25 particles with the Coulomb repulsion 1/r in a periodic 3D cell

25 identical classical particles lie in a periodic cell of volume 25, which is a 1 : 1 : √2 box. They and their images interact by v(r) = 1/r, in a uniform neutralizing background. Enclose e₀, the least value of the energy per particle e.

Bounds are rounded outwards (lower ones down, upper ones up). Gaps come from the printed bounds.

The edges are 2.605, 2.605, 3.684, and the wave exp(2πik·x) with indices (n₁ n₂ n₃) has k² = q/13.572, where q = 2n₁² + 2n₂² + n₃². Take Ewald's split v = s + w with s = erfc(√π r)/r, and let a hat denote the Fourier transform. Then e = b + ½ Σ s(r) + ½ Σ m ŵ(k). The first sum is over a particle's partners and images, averaged over particles, and the second over k ≠ 0, with m = |Σ exp(2πik·x)|²/625. The constant is b = [−ŝ(0) − w(0)]/2 = −1.5. Both sums are nonnegative, and a particle's own images give 5.06×10⁻¹¹, so e₀ ≥ −1.5000.

A Bravais lattice fits if its reciprocal basis has integer indices with determinant ±25. The best found are:
basis | q | first three r (partners) | ½ Σ s | ½ Σ m ŵ | e, at most
(1 2 2) (2 −1 −2) (2 −1 3) | 14, 14, 19 | 0.989 (2), 1.117 (4), 1.165 (4) | 0.03028 | 0.03403 | −1.4356
(1 −1 −3) (2 −1 2) (2 2 1) | 13, 14, 17 | 0.994 (2), 1.047 (2), 1.073 (2) | 0.03323 | 0.03801 | −1.4287
(1 −1 −3) (2 1 2) (0 2 −3) | 13, 14, 17 | 0.949 (2), 1.032 (2), 1.127 (2) | 0.0356 | 0.0389 | −1.4255
(1 0 3) (2 −1 −3) (2 2 −1) | 11, 19, 17 | 0.999 (2), 1.005 (2), 1.058 (2) | 0.03574 | 0.04403 | −1.4202
The best of 304 numerical descents is lower by 0.0026. A particle's nearest partners average 0.080 at 0.92, 0.16 at 0.94, 0.16 at 0.98, 7.28 at 1.03–1.13, 0.32 at 1.14–1.15 and 1.84 at 1.18–1.23, and its verified energy gives e₀ ≤ −1.4382.

Following Delsarte and Yudin, move a function g(x) = Σ g_k cos(2πk·x)/25 from the first sum to the second. Both stay nonnegative if g lies below s summed over images and g_k ≥ −ŵ(k), and the bound rises by [g₀ − g(0)]/2. Linear programs find g, and Taylor bounds on boxes prove the inequality. Gaps are relative to the 0.0618 between b and the upper bound. Unused waves have g_k = 0, so their ½ Σ m ŵ is dropped, which is listed for the best trial on the same scale. The relaxed (dual) optimum can give an unused wave an impossible m ≤ −0.002, and the first with k² < 5.5 is named.
q up to | waves | lower bound | gap | dropped | violated | seconds
4 | 20 | −1.4975 | 96% | 52% | m(1 1 1) = −0.51 | 0.3
9 | 58 | −1.4798 | 67% | 51% | m(2 1 0) = −0.31 | 0.5
16 | 128 | −1.4753 | 60% | 27% | m(1 1 4) = −0.084 | 0.6
33 | 386 | −1.4461 | 13% | under 0.1% | m(4 1 0) = −0.031 | 1.3
49 | 698 | −1.4449 | 11% | under 0.1% | m(5 0 0) = −0.037 | 3.7
66 | 1124 | −1.4448 | 11% | under 0.1% | m(2 0 8) = −0.076 | 4.6
So −1.4448 ≤ e₀ ≤ −1.4382.

Some waves of the best certificate, with m averaged over those related by symmetry (uncertified; 0 means zero within the solvers' tolerance):
indices | number | q | k | ŵ | ŵ + g_k | m, relaxed | m, trial
(0 0 1) | 2 | 1 | 0.271 | 3.43 | 3.43 | 0 | 1×10⁻⁷
(1 0 0) | 4 | 2 | 0.384 | 1.36 | 1.36 | 0 | 9×10⁻⁸
(1 0 1) | 8 | 3 | 0.470 | 0.719 | 0.707 | 0 | 5×10⁻⁵
(1 1 0) | 4 | 4 | 0.543 | 0.428 | 0.409 | 0 | 0.00074
(2 1 0) | 8 | 10 | 0.858 | 0.0427 | 0.0191 | 0 | 2×10⁻⁵
(1 0 3) | 8 | 11 | 0.900 | 0.0308 | 0.0131 | 0 | 2×10⁻⁵
(2 1 1) | 16 | 11 | 0.900 | 0.0308 | 0.0102 | 0 | 0.0013
(2 0 2) | 8 | 12 | 0.940 | 0.0224 | 0.0057 | 0 | 0.0003
(1 1 3) | 8 | 13 | 0.979 | 0.0164 | 0.0019 | 0 | 0.021
(2 1 2) | 16 | 14 | 1.016 | 0.0121 | 0 | 0.026 | 0.034
(0 0 4) | 2 | 16 | 1.086 | 0.00665 | 0.00024 | 0 | 5×10⁻⁸
(2 2 0) | 4 | 16 | 1.086 | 0.00665 | 0 | 0.52 | 0.72
(2 0 3) | 8 | 17 | 1.119 | 0.00497 | 0 | 0.57 | 0.74
(2 2 1) | 8 | 17 | 1.119 | 0.00497 | 0 | 0.086 | 0.014
(1 0 4) | 8 | 18 | 1.152 | 0.00372 | 0 | 0.13 | 0.0020
(3 0 0) | 4 | 18 | 1.152 | 0.00372 | 0.00038 | 0 | 0.00037
(2 1 3) | 16 | 19 | 1.183 | 0.00280 | 0 | 0.078 | 0.0028
(3 0 1) | 8 | 19 | 1.183 | 0.00280 | 0 | 0.072 | 0.0030
(1 1 4) | 8 | 20 | 1.214 | 0.00211 | 0 | 0.015 | 0.016
(2 2 2) | 8 | 20 | 1.214 | 0.00211 | 0 | 0.014 | 0.00065
(3 1 0) | 8 | 20 | 1.214 | 0.00211 | 0 | 0.12 | 0.054
Over all waves, and from unrounded values, the trial's ½ Σ (ŵ + g_k) m is 51% of the gap, with 9% from (1 1 0), and its pairs' s − g is the rest.

The infinite bcc crystal has e = −1.4442. That lies within the enclosure, so no frustration is proved.